Frustrating spins 1/2 on a polyhedron of 12 triangles and 3 quadrilaterals

All 11 sites have spin s = 1/2. H = Σ J Sᵢ·Sⱼ over 24 bonds:
J = 2 on 1–4, 8–11
J = 1 on 2–4, 2–6, 3–4, 3–11, 4–5, 4–10, 5–6, 6–7, 6–9, 7–11, 9–11, 10–11
J = x on 1–2, 1–5, 2–3, 2–7, 3–7, 5–9, 5–10, 7–8, 8–9, 9–10
As x rises from 0, bound the first point x* at which the ground state's total spin changes.

Bounds are rounded outwards (lower ones down, upper ones up), and the intercepts and slopes of the states' lines are rounded up. Percentages come from the printed bounds.

Write H = A + xB. For x ≤ 0, Lieb–Mattis applies to the sublattices {1,2,3,5,7,8,9,10} and {4,6,11}, of spins 8×1/2 = 4 and 3×1/2 = 3/2, so S = 5/2. Let E be the lowest energy with S = 5/2, and F that of the other 5 sectors. Certified diagonalization (<0.1 s) gives, at x = 0:
S | multiplets | energy ≥ | slope ⟨B⟩ ≤
1/2 | 132 | −4.749 | −0.814
3/2 | 165 | −5.180 | 0.315
5/2 | 110 | −5.792 | 2.249
7/2 | 44 | −3.450 | 2.389
9/2 | 10 | 0.099 | 2.474
11/2 | 1 | 3.999 | 2.501

Split B into solvable pieces, with S(…) summing spins:
  S₁·S(2,5) ≥ −(1/2)×(1 + 1) = −1; likewise S₈·S(7,9)
  0.5 S(2,3,7)² ≥ 0.5×(1/2)×(3/2) = 0.375; likewise S(5,9,10)²
Subtract the squares' s(s+1) terms, 3×0.75 = 2.25. So B ≥ −2×1 + 2×0.375 − 2.25 = −3.5. By Weyl, F ≥ −5.18 − 3.5x while E's state at x = 0 gives E ≤ −5.791 + 2.249x, so x* ≥ 0.611/5.749 ≥ 0.106.

E and F are concave, so they lie above their chords and below their states' lines ⟨A⟩ + x⟨B⟩. The spin holds while one of E's lines is under F's chords, and has changed once one of F's lines is under E's chords. A coarse scan first finds the spin changed at x = 0.5, so start there.
x = 0.5: E ≥ −4.705 with line −5.74 + 2.071x, and F ≥ −5.416 (S = 1/2) with line −4.589 − 1.652x.
  −5.791 + 2.249x minus F's chord is −0.611 at 0 and 0.7495 at 0.5, so x* ≥ 0.5×0.611/1.3605 ≥ 0.224.
  −4.589 − 1.652x minus E's chord is 1.203 at 0 and −0.71 at 0.5, so x* ≤ 0.5×1.203/1.913 ≤ 0.315.
x = 0.25: E ≥ −5.238 with line −5.782 + 2.18x, and F ≥ −5.122 (S = 3/2) with line −5.158 + 0.148x.
  [0, 0.25] is safe: at worst, at 0.25, −5.237 < −5.122.
  −5.782 + 2.18x minus F's chord is −0.115 at 0.25 and 0.724 at 0.5, so x* ≥ 0.25 + 0.25×0.115/0.839 ≥ 0.284.
  −5.158 + 0.148x minus E's chord is 0.117 at 0.25 and −0.379 at 0.5, so x* ≤ 0.25 + 0.25×0.117/0.496 ≤ 0.309.
x = 0.32: E ≥ −5.0858 with line −5.7752 + 2.1548x, and F ≥ −5.1352 (S = 1/2) with line −4.6671 − 1.4626x.
  −5.7752 + 2.1548x minus F's chord is −0.1145 at 0.25 and 0.049536 at 0.32, so x* ≥ 0.25 + 0.07×0.1145/0.164036 ≥ 0.2988.
  −4.6671 − 1.4626x minus E's chord is 0.20525 at 0.25 and −0.049332 at 0.32, so x* ≤ 0.25 + 0.07×0.20525/0.254582 ≤ 0.3065.
x = 0.303: E ≥ −5.1225 with line −5.7772 + 2.1612x, and F ≥ −5.1151 (S = 3/2) with line −5.1487 + 0.1112x.
  [0.25, 0.303] is safe: at worst, at 0.303, −5.122 < −5.116.
  −5.7772 + 2.1612x minus F's chord is −0.0072564 at 0.303 and 0.049584 at 0.32, so x* ≥ 0.303 + 0.017×0.0072564/0.0568404 ≥ 0.3051.
  −4.6671 − 1.4626x minus E's chord is 0.0122322 at 0.303 and −0.049332 at 0.32, so x* ≤ 0.303 + 0.017×0.0122322/0.0615642 ≤ 0.3064.
x = 0.307: E ≥ −5.1138 with line −5.7767 + 2.1597x, and F ≥ −5.1163 (S = 1/2) with line −4.6718 − 1.4474x.
  −5.7772 + 2.1612x minus F's chord is −0.0072564 at 0.303 and 0.0025884 at 0.307, so x* ≥ 0.303 + 0.004×0.0072564/0.0098448 ≥ 0.3059.

So 0.3059 ≤ x* ≤ 0.3064. The width is 0.16% of the lower end, and Weyl's bound reached 35% of that end. To first order in x, S = 3/2 would cross at (−5.18 + 5.792)/(2.249 − 0.315) ≈ 0.316. Classical spins start to cant near 0.333. Further diagonalization finds a ground state with S = 1/2 at x = 0.307, 0.5, 1, 1.5, 2, 3, 5 and 10.